3-state Potts model on the triangular lattice, with J₁ and J₂

The infinite triangular lattice consists of the integer points (x, y), with metric R² = x² + xy + y². Each site has one of 3 colours s, and H = Σ J δ(sᵢ, sⱼ), counting each pair once, with couplings labelled by symmetry class.

class | R² | example | pairs per site
1 | 1 | (0,0) to (1,0) | 3
2 | 3 | (0,0) to (1,1) | 3

Bound the ground-state energy per site, E₀, for (J₁, J₂) = (2, 1), (−8, 9) and (−3, 2).

With spatial averages P = ⟨δ(sᵢ, sⱼ)⟩, the energy per site is E = 3J₁P₁ + 3J₂P₂. An inequality that holds in every state of a small cluster can be averaged over all the cluster's symmetry images. That makes it a linear constraint on these moments in any configuration, periodic or not. Below, a, b, c, … are the values on a cluster's sites, in order, and brackets give the classes of their pairs. Each step adds a constraint that the last optimum violates, and minimizes E again. The steps were picked from a wider search, with the final certificate known.

For (2, 1), E = 6P₁ + 3P₂. Term by term, E ≥ 0 at the moments (P₁, P₂) = (0, 0).
On the rhombus a (0,0), b (1,0), c (0,1), d (1,1) [ab, ac, bc, bd, cd in class 1; ad in 2], unit weights give ⟨Σ N²⟩ = 4 + 10P₁ + 2P₂ ≥ 4+1+1, or L₁ = −1 + 5P₁ + P₂ ≥ 0. Here N is the total weight of the sites of one colour, and 3 integers with a given sum have the least Σ N² when as equal as possible. It was −1 at the last optimum; now linear programming gives E ≥ 6/5 at (1/5, 0).
On the centred triangle a (1,−1), b (−1,0), c (0,0), d (0,1) [ac, bc, cd in 1; ab, ad, bd in 2], unit weights give ⟨Σ N²⟩ = 4 + 6P₁ + 6P₂ ≥ 4+1+1, or L₂ = −1 + 3P₁ + 3P₂ ≥ 0. It was −2/5; now E ≥ 3/2 at (1/6, 1/6).
The certificate is E − 3/2 = (3/4)L₁ + (3/4)L₂, in which no term is negative. From above, a search of periodic cells suggests colour 1 at (0,0); colour 2 at (1,1); otherwise colour 3, with periods (2,0), (0,2) (4-site 2×2 cell). Per cell 2 of 12 and 2 of 12 pairs are alike, which matches the optimum, so E₀ = 3/2.
Relative to the ordering energy (a uniformly random configuration’s energy minus this one’s), 3 − 3/2 = 3/2, the gap went 100%, 20%, 0, and dropping one constraint reopens it to 33% (L₁) or 20% (L₂). For general couplings the multipliers are (3J₁ − 3J₂)/4 on L₁ and (5J₂ − J₁)/4 on L₂. Varying J₂ alone, the proof holds for 2/5 ≤ J₂ ≤ 2. Below 2/5 the structure is beaten by colour 1 where x − y ≡ 0 mod 3; colour 2 for 2; otherwise colour 3 (3-site √3×√3 cell), with moments (0, 1). Above 2 it is beaten by colour 1 where y ≡ 0 mod 3; colour 2 for 1; otherwise colour 3 (3-site cell), with moments (1/3, 0).

For (−8, 9), E = −24P₁ + 27P₂. With L₁ and L₂, E ≥ −24 at (1, 0).
On (0,0), (1,0), (1,1) [ab, bc in 1; ac in 2], weights 1, −1, 1 give ⟨Σ N²⟩ = 3 − 4P₁ + 2P₂ ≥ 1, or L₃ = 1 − 2P₁ + P₂ ≥ 0. It was −1; now E ≥ −12 at (1/2, 0).
On the sites of L₂, weights 1, 1, −1, 1 give ⟨Σ N²⟩ = 4 − 6P₁ + 6P₂ ≥ 1+1, or L₄ = 1 − 3P₁ + 3P₂ ≥ 0. It was −1/2; now E ≥ −8 at (1/3, 0).
The certificate is E + 8 = 8L₄ + 3P₂. Take colour 1 where y ≡ 0 mod 3; colour 2 for 1; otherwise colour 3 (3-site cell). Per cell 3 of 9 and 0 of 9 pairs are alike, which matches the optimum, so E₀ = −8.
Relative to the ordering energy, 1 + 8 = 9, the gap went 178%, 44%, 0, and dropping one constraint reopens it to 44% (L₄). As P₁ = 1/3 − (1/3)L₄ + P₂, any configuration within ε of E₀ has 1/3 − (1/24)ε ≤ P₁ ≤ 1/3 + (1/3)ε.

For (−3, 2), E = −9P₁ + 6P₂. With L₁ to L₄, E ≥ −4 at (2/3, 1/3).
The certificate is E + 4 = 3L₃ + L₄. Take colour 1 where y ≡ 0, 1 mod 4; otherwise colour 2 (4-site cell). Per cell 8 of 12 and 4 of 12 pairs are alike, which matches the optimum, so E₀ = −4.
Relative to the ordering energy, −1 + 4 = 3, dropping one constraint reopens the gap to 33% (L₃) or 17% (L₄). For general couplings the multipliers are −3J₁ − 3J₂ on L₃ and J₁ + 2J₂ on L₄. Varying J₂ alone, the proof holds for 3/2 ≤ J₂ ≤ 3. Below 3/2 the structure is beaten by colour 1 everywhere, with moments (1, 1). Above 3 it is beaten by colour 1 where y ≡ 0 mod 3; colour 2 for 1; otherwise colour 3 (3-site cell), with moments (1/3, 0).

The searches whose results were kept took 0.2 s.